A two-electron InP quantum dot in a magnetic field

Two electrons move in a continuous plane with ħω₀ = 1 meV of parabolic confinement and a perpendicular field of 0.2 T. InP is modelled by one band with m* = 0.08, dielectric constant 12.5 and |g*| = 1.3, taking 1 hartree = 27211.4 meV and μ_B = 0.057884 meV/T as exact. Is the ground state a singlet or a triplet?

Bounds on ε, on energies and on the fields at which levels change order are rounded outwards (lower ones down, upper ones up). Percentages come from the printed bounds.

In meV, ½ħω_c = 0.057884 × 0.2/0.08 = 0.1447100, ħω = √(1² + 0.1447100²) = 1.010416, and the effective hartree is 27211.4 × 0.08/12.5² = 13.93224. So the relative motion is p² + r²/4 + λ/r with λ = √(13.93224/1.010416) = 3.713303. If λ/r raises its lowest level of angular momentum m by ε, the energy is 1.010416(2 + m + ε) − 0.1447100m, less 1.3 × 0.057884 × 0.2 = 0.0150498 for the triplets of odd m. Only m ≥ 0 can win.

In the free state, Bazley gives ε ≥ min(λ/⟨r⟩, 2), and first order ε ≤ λ⟨r⟩/(2m + 1). The tangent 1/r ≥ 3/2a − r²/2a³ leaves an oscillator.
m | ⟨r⟩ | Bazley | a | tangent | first order
0 | √(π/2) | 2.000 | 2.1 | 2.6524 + 1(√0.1981 − 1), so 2.097 | 4.654
1 | (3/2)√(π/2) | 1.975 | 2.4 | 2.3208 + 2(√0.4628 − 1), so 1.681 | 2.327
2 | (15/8)√(π/2) | 1.580 | 2.7 | 2.0629 + 3(√0.6227 − 1), so 1.430 | 1.746

Now let f be that state times n powers of r. Rayleigh–Ritz gives upper bounds, and the inner projection λ/r ≥ λ|g⟩⟨g|r|g⟩⁻¹⟨g|, on the functions g = (free Hamiltonian − energy)f, gives lower ones.
m | at λ = 0 | simple bounds | n = 8
0 | 2.021 | [4.139, 6.724] | [4.75006, 4.75007]
1 | 2.871 | [4.867, 5.223] | [4.87896, 4.87897]
2 | 3.752 | [5.348, 5.517] | [5.38147, 5.38148]
The tangent at a = 3.1 puts m = 3 above 5.878 even with the Zeeman term, and rises by about 0.73 for each further m. So the ground state is the m = 0 singlet, with the m = 1 triplet 0.12889 to 0.12891 meV higher. Of the listed m, the simple bounds would leave m = 0 and 1 open.

The first five m have these energies at other fields, where a higher m may lie lower.
B (T) | ħω | λ | m = 0 | m = 1 | m = 2 | m = 3 | m = 4
0 | √(1 + 0²) = 1.000 | 3.733 | [4.711, 4.712] | [4.995, 4.996] | [5.620, 5.621] | [6.391, 6.392] | [7.236, 7.237]
0.05 | √(1 + 0.03618²) = 1.001 | 3.731 | [4.713, 4.714] | [4.958, 4.959] | [5.551, 5.552] | [6.283, 6.284] | [7.095, 7.096]
0.1 | √(1 + 0.072355²) = 1.0026 | 3.728 | [4.720, 4.721] | [4.926, 4.927] | [5.488, 5.489] | [6.182, 6.183] | [6.964, 6.965]
0.3 | √(1 + 0.2171²) = 1.023 | 3.690 | [4.798, 4.799] | [4.852, 4.853] | [5.299, 5.300] | [5.851, 5.852] | [6.522, 6.523]
0.4 | √(1 + 0.2894²) = 1.041 | 3.658 | [4.864, 4.865] | [4.845, 4.846] | [5.240, 5.241] | [5.728, 5.729] | [6.350, 6.351]
0.6 | √(1 + 0.4341²) = 1.090 | 3.575 | [5.046, 5.047] | [4.886, 4.887] | [5.189, 5.190] | [5.559, 5.560] | [6.097, 6.098]

These selected pairs of levels provably change order:
m | n | between (T) | width/upper end | time
0 and 1 | 2 | 0.21 and 1.28 | 84% | 0.42 s
0 and 1 | 3 | 0.3718 and 0.3757 | 1.0% | 0.27 s
0 and 1 | 4 | 0.37355 and 0.37357 | 0.0054% | 0.26 s
1 and 3 | 8 | 1.50576 and 1.50577 | 0.00066% | 0.27 s
1 and 2 | 8 | 1.56469 and 1.56470 | 0.00064% | 0.29 s